Delsarte–Yudin bounds for 9 particles on the sphere S⁶ with the flat-topped repulsion exp(−(r/1.2)³)

N = 9 classical particles lie on the unit sphere in ℝ⁷, and r is the chord between two. The energy E sums exp(−(r/1.2)³) over all 36 pairs, and E₀ is its minimum. Particles may coincide.

Bounds, including those on the energy's second difference in N, are rounded outwards (lower ones down, upper ones up). Gaps and the slack on the trial come from the printed bounds.

Write exp(−(r/1.2)³) as f(t), with t = x·y = 1 − r²/2. The zonal polynomials of S⁶ are P₁ = t, P₂ = (7t² − 1)/6, P₃ = (3t³ − t)/2, P₄ = (33t⁴ − 18t² + 1)/16, P₅ = (143t⁵ − 110t³ + 15t)/48, … By the addition theorem, each structure factor S_k = 1 + (2/9) Σ_pairs P_k(t) is a sum of squares. For h = Σ c_k P_k,
E = 40.5 c₀ − 4.5 h(1) + Σ_pairs (f − h) + 4.5 Σ_(k≥1) c_k S_k,
so E₀ ≥ 40.5 c₀ − 4.5 h(1) if h ≤ f and c₁, c₂, … ≥ 0. Numerically f = 0.256 + 0.513 P₁ + 0.343 P₂ + 0.0396 P₃ − 0.0735 P₄ − 0.0501 P₅ − 0.0159 P₆ + … The negative P₄ term rules out h = f.

Linear programs find h, and interval arithmetic proves h ≤ f. The dual optimum (uncertified) gives a particle w partners at each contact point t, and its first negative S_k shows the least degree worth trying next.
degree | t (w) with w ≥ 0.01 | f(t) | lower bound | next S_k ≤ −0.002 (k ≤ 14) | seconds
1 | −0.125 (8) | 0.142 | 5.105 | S₂ = −0.19 | 0.07
2 | −1 (0.2), −0.102 (7.8) | 0.01, 0.151 | 5.289 | – | 0.09

The best of 300 descents has, numerically, 2 kinds of site (5 + 4). Its pairs lie at t = −1/3 (×6), −1/4 (×10), 0 (×20), where f = 0.08046, 0.1015, 0.1946. Its S_k start 0, 0.0015, 1.4, 1.2, 0.86, 0.94. Its verified energy gives 5.289 ≤ E₀ ≤ 5.390. Random positions average 9.211, so the correlation energy (the amount that the upper bound saves) is 3.821. Relative to the correlation energy, the gap is 7.5% at degree 1 and 2.6% at 2.

A short certificate is exactly
h = 0.2296 + 0.441 P₁ + 0.221 P₂,
with h ≤ f proved on 9 subintervals. It has h(1) = 0.8916 against f(1) = 1, so E₀ ≥ 5.286. Its slack on the trial is 0.104. From unrounded values, the S_k supply 1.5% of that. The table shares out the rest, assigning the trial's pairs to the nearest local minimum of f − h.
t | P₁, P₂ | f | h | pairs | share of slack
−1 | −1, 1 | 0.0098 | 0.0096 | 0 | 0%
−0.101 | −0.101, −0.155 | 0.1509 | 0.1509 | 36 | 98.5%
1 | 1, 1 | 1.0000 | 0.8916 | 0 | 0%

The same h gives E₀ ≥ 0.1148N² − 0.4458N for every N.
N | lower | upper
7 | 2.504 | 2.670
8 | 3.78080 | 3.79011
9 | 5.286 | 5.390
10 | 7.022 | 7.202
11 | 8.987 | 9.212
With the best bounds for 9, this puts E₀(10) − 2E₀(9) + E₀(8) between 0.02 and 0.42.